Ground-state bootstrap of a soft mode with two components

On the whole of ℝ², with ħ = 1, H = ½(p_x² + p_y²) + V and
  V = 0.5(x² + y²) + 0.25(x² + y²)² + 0.5x²y² + 2xy.
Bound the ground energy E₀ on both sides.

Bounds, including derived ones, are rounded outwards (lower ones down, upper ones up). Widths and growth factors come from the printed numbers, and keep two significant digits.

Expanded, V = 0.25x⁴ + x²y² + 0.25y⁴ + 0.5x² + 2xy + 0.5y². The ground state is invariant under (x, y) → (−x, −y) and (x, y) → (y, x). The partial derivatives of V are
  V_x = x³ + 2xy² + x + 2y
  V_y = 2x²y + y³ + 2x + y
Stationarity, ⟨[H, O]⟩ = 0, gives
  O = xp_x: ⟨p_x²⟩ = ⟨x⁴⟩ + 2⟨x²y²⟩ + ⟨x²⟩ + 2⟨xy⟩
So E₀ = ⟨ε⟩, with ε = 0.75x⁴ + 3x²y² + 0.75y⁴ + x² + 4xy + y².

Every state has ⟨O†O⟩ ≥ 0, and the ground state also has ⟨O†[H, O]⟩ ≥ 0, as O cannot lower its energy. For O = ∂_x + W, with a polynomial W, these are ⟨P⟩ ≥ 0 and ⟨N⟩ ≥ 0, where
  P = xV_x + W² − W_x, N = ½V_xx − 2WV_x + 0.5|∇W|², and likewise in the other variables.

From below:
  O = ∂_x + 1.3x + 0.7y: P₁ = x⁴ + 2x²y² + 2.69x² + 3.82xy + 0.49y² − 1.3
  O = ∂_y + 0.7x + 1.3y: P₂ = 2x²y² + y⁴ + 0.49x² + 3.82xy + 2.69y² − 1.3
  ε − 0.5P₁ − 0.5P₂ = 0.25x⁴ + x²y² + 0.25y⁴ − 0.59x² + 0.18xy − 0.59y² + 1.3
This equals 0.92 + vᵀGv, where the positive pivots of G's Gaussian elimination show that it is a sum of squares:
  v = (y², xy, x², 1), G = [0.25, 0, 0.247, −0.295; 0, 0.506, 0, 0.09; 0.247, 0, 0.25, −0.295; −0.295, 0.09, −0.295, 0.38], pivots ≈ 0.25, 0.51, 0.0060, 0.014
Hence E₀ ≥ 0.92.

From above:
  O = ∂_x + 2.1x + 0.2y: N₃ = −4.2x⁴ − 0.4x³y − 8.4x²y² − 0.8xy³ − 2.7x² − 8.8xy + 0.2y² + 2.725
  O = ∂_y + 0.2x + 2.1y: N₄ = −0.8x³y − 8.4x²y² − 0.4xy³ − 4.2y⁴ + 0.2x² − 8.8xy − 2.7y² + 2.725
  −ε − 0.23N₃ − 0.23N₄ = 0.216x⁴ + 0.276x³y + 0.864x²y² + 0.276xy³ + 0.216y⁴ − 0.425x² + 0.048xy − 0.425y² − 1.2535
This equals −1.55 + vᵀGv:
  v = (y², xy, x², 1), G = [0.216, 0.138, 0.21, −0.2125; 0.138, 0.444, 0.138, 0.024; 0.21, 0.138, 0.216, −0.2125; −0.2125, 0.024, −0.2125, 0.2965], pivots ≈ 0.22, 0.36, 0.012, 0.011
Hence E₀ ≤ 1.55.

Give weight 1 to x and y and weight 2 to each momentum. Both conditions, for all O up to a total weight, and stationarity, for products of two such O, form a semidefinite program in the moments. Its least and greatest ⟨H⟩ bound E₀, and its duals are checked exactly. The width between the bounds is relative to the zero-point energy, E₀ − min V ≈ 1.40.

constraints | free moments | lower | upper | width | seconds
⟨V⟩ with position moments only | 5 | −0.1667 | none | — | 0.02
weight 2, without ⟨O†[H, O]⟩ ≥ 0 | 5 | 0.94 | none | — | 0.03
weight 2 (8 operators) | 5 | 0.94 | 1.53 | 0.42 | 0.06
weight 3 (16 operators) | 10 | 1.2246 | 1.280 | 0.040 | 0.09
weight 4 (30 operators) | 16 | 1.229172 | 1.2308 | 0.0012 | 0.2
weight 5 (50 operators) | 25 | 1.22920134 | 1.2292066 | 3.8×10⁻⁶ | 0.4
weight 6 (80 operators) | 35 | 1.22920145 | 1.22920151 | 4.3×10⁻⁸ | 1

Trial states give E₀ ≤ 1.353 (Hartree product) and E₀ ≤ 1.22920146 (44 oscillator states a variable). The bootstrap's upper bound passes the first at weight 3.

With constraints left out at weight 4, each bound's distance from the opposite end of the best interval, [1.22920145, 1.22920146], grows by the factor in brackets:

restriction | lower | upper
momenta appear in no product | 1.2211 (×270) | 1.53 (×190)
no product of two momenta | 1.22893 (×9.2) | 1.2309 (×1.1)
no O above weight 2 mixes variables | 1.2203 (×300) | 1.283 (×34)
⟨O†O⟩ only without momenta | 0.97 (×8800) | 1.33 (×63)
⟨O†[H, O]⟩ ≥ 0 only to weight 3, stationarity kept | 1.2246 (×160) | 1.280 (×32)

The same constraints bound other means. The further columns are uncertified.

mean of | certified at weight 4 | a loose optimum at weight 2, without ⟨O†[H, O]⟩ ≥ 0 | Hartree product state
x² | [0.3705, 0.3734] | 0.5411 | 0.31
xy | [−0.1319, −0.1289] | −0.28 | 0 within 10⁻⁴
x⁴ | [0.3802, 0.3833] | 0.5046 | 0.28
p_x² | [0.78265, 0.78356] | 0.64 | 0.80

The loose optimum has ⟨x⁴⟩/⟨x²⟩² = 1.72, while the true ratio is in [2.726, 2.793]. The variance of x is at least 0.37, so the dipole sum rule makes its polarizability at least 4 × 0.37² ≥ 0.547. The harmonic approximation min V + ½Σω, with min V ≈ −0.167 and ω ≈ 1.41, 1.83, gives 1.453, which is provably too high.